The best order of 7 unequal ions on a ring

7 classical particles move on a circle of radius 1: 3 of kind A (charge q = 1), 3 of kind B (charge q = 4) and 1 of kind C (charge q = 9). A pair at chord distance r adds qq′/r. Find the order in the ground state, and enclose its energy E₀.

Bounds, including the cost of other orders, are rounded outwards (lower ones down, upper ones up), and the closest rival's energy down and its slack up. Percentages come from the printed bounds.

Clusters first. Each pair is best off diametrically opposite, which gives AA 3 × 0.5, AB 9 × 2, AC 3 × 4.5, BB 3 × 8, BC 3 × 18. So E₀ ≥ 111. The sum of a triple's three such pair energies has the minimum (certified as below) AAA 1.732 (×1), AAB 5.032 (×9), AAC 10.305 (×3), ABB 13.321 (×9), ABC 26.573 (×9), BBB 27.713 (×1), BBC 50.162 (×3). Each pair lies in 5 triples, and dividing the total by 5 gives E₀ ≥ 123.03. The 35 clusters of 4, divided by 10, give 132.83. The 21 clusters of 5, divided by 10, give 141.33.

In a fixed cyclic order a pair's angle θ stays between 0 and 2π, and with r = 2 sin(θ/2) its energy has a second derivative of at least (1/8)qq′. Under shifts δ with Σqδ = 0, the pairs' Taylor terms ½ × (1/8)qq′(δ − δ′)² add up to (3/2)Σqδ², as Σq = 24. So trial angles with net torques G (per radian) bound their whole order by E ≥ E_trial − Σ (1/6)G²/q. Take ABABBAC at 0, 44, 86, 128, 191, 236, 298 degrees. For each later particle, a row gives the distance, the pair energy and the torque on that particle, each calculated from the angles.
A₁ | 0.749, 5.3389, 6.607 | 1.364, 0.7331, 0.393 | 1.798, 2.2252, 0.543 | 1.991, 2.0093, −0.097 | 1.766, 0.5663, −0.151 | 1.03, 8.7372, −7.271
B₂ | 0.717, 5.5809, 7.269 | 1.338, 11.9558, 6.639 | 1.918, 8.3436, 1.236 | 1.989, 2.011, −0.106 | 1.597, 22.5384, −8.492
A₃ | 0.717, 5.5809, 7.269 | 1.587, 2.5209, 0.967 | 1.932, 0.5176, 0.069 | 1.923, 4.6813, −0.671
B₄ | 1.045, 15.311, 12.493 | 1.618, 2.4721, 0.898 | 1.992, 18.0688, 0.79
B₅ | 0.765, 5.2263, 6.309 | 1.608, 22.392, 8.285
A₆ | 1.03, 8.7372, 7.271
particle | G | slack
A₁ | −0.024 | 9.6×10⁻⁵
B₂ | 0.061 | 0.00016
A₃ | 0.028 | 0.00013
B₄ | 0.27 | 0.0030
B₅ | 0.005 | 1.0×10⁻⁶
A₆ | −0.252 | 0.011
C₇ | −0.088 | 0.00014
The rows' pair energies sum to 19.61 + 50.4297 + 13.3007 + 35.8519 + 27.6183 + 8.7372. The minimum for ABABBAC is therefore in [155.533, 155.548].

trial for ABABBAC | lower | upper | gap/E₀
equal spacing | 137 | 159 | 14%
equilibrium rounded to 5° | 154.4 | 155.7 | 0.84%
equilibrium rounded to 1° | 155.533 | 155.548 | 0.0096%
equilibrium rounded to 0.1° | 155.54538 | 155.54594 | 0.00036%
Measured from the final upper bound, the cluster bounds leave 29%, 21%, 15% and 9.1%.

The closest rival, AABBBAC, taken at 0, 25.9, 67.5, 130.1, 193.2, 237.7, 300, has the torques 0.01, −0.039, 0.001, 0.007, −0.03, 0.021, 0.03, so it can't go below its energy less its slack, 155.6312 − 0.0004 = 155.6308. Certifying all 10 orders (up to rotation and reflection) at their equilibria, in interval arithmetic, took 0.02 s.
rank | order | spacings, each to the nearest degree | E, at least
1 | ABABBAC | 44, 42, 42, 63, 45, 62, 62 | 155.54587
2 | AABBBAC | 26, 42, 63, 63, 45, 62, 60 | 155.6311
3 | ABABABC | 44, 42, 42, 42, 43, 86, 62 | 155.818
4 | AABBABC | 26, 42, 62, 42, 43, 86, 60 | 155.886
5 | AABABBC | 26, 41, 42, 42, 63, 86, 60 | 155.938
6 | AABBACB | 24, 40, 62, 44, 62, 85, 41 | 156.038
7 | AABACBB | 24, 40, 44, 62, 86, 63, 40 | 156.090
8 | AAABBBC | 25, 24, 40, 62, 64, 86, 59 | 156.185
9 | AABABCB | 24, 40, 42, 42, 86, 85, 41 | 156.324
10 | AAABBCB | 23, 23, 40, 63, 86, 85, 40 | 156.68
The first equilibrium's energy is at most 155.54588. So 155.54587 ≤ E₀ ≤ 155.54588, and the ground state is ABABBAC. Any inequivalent order costs at least 0.085 more, about 0.055% of E₀.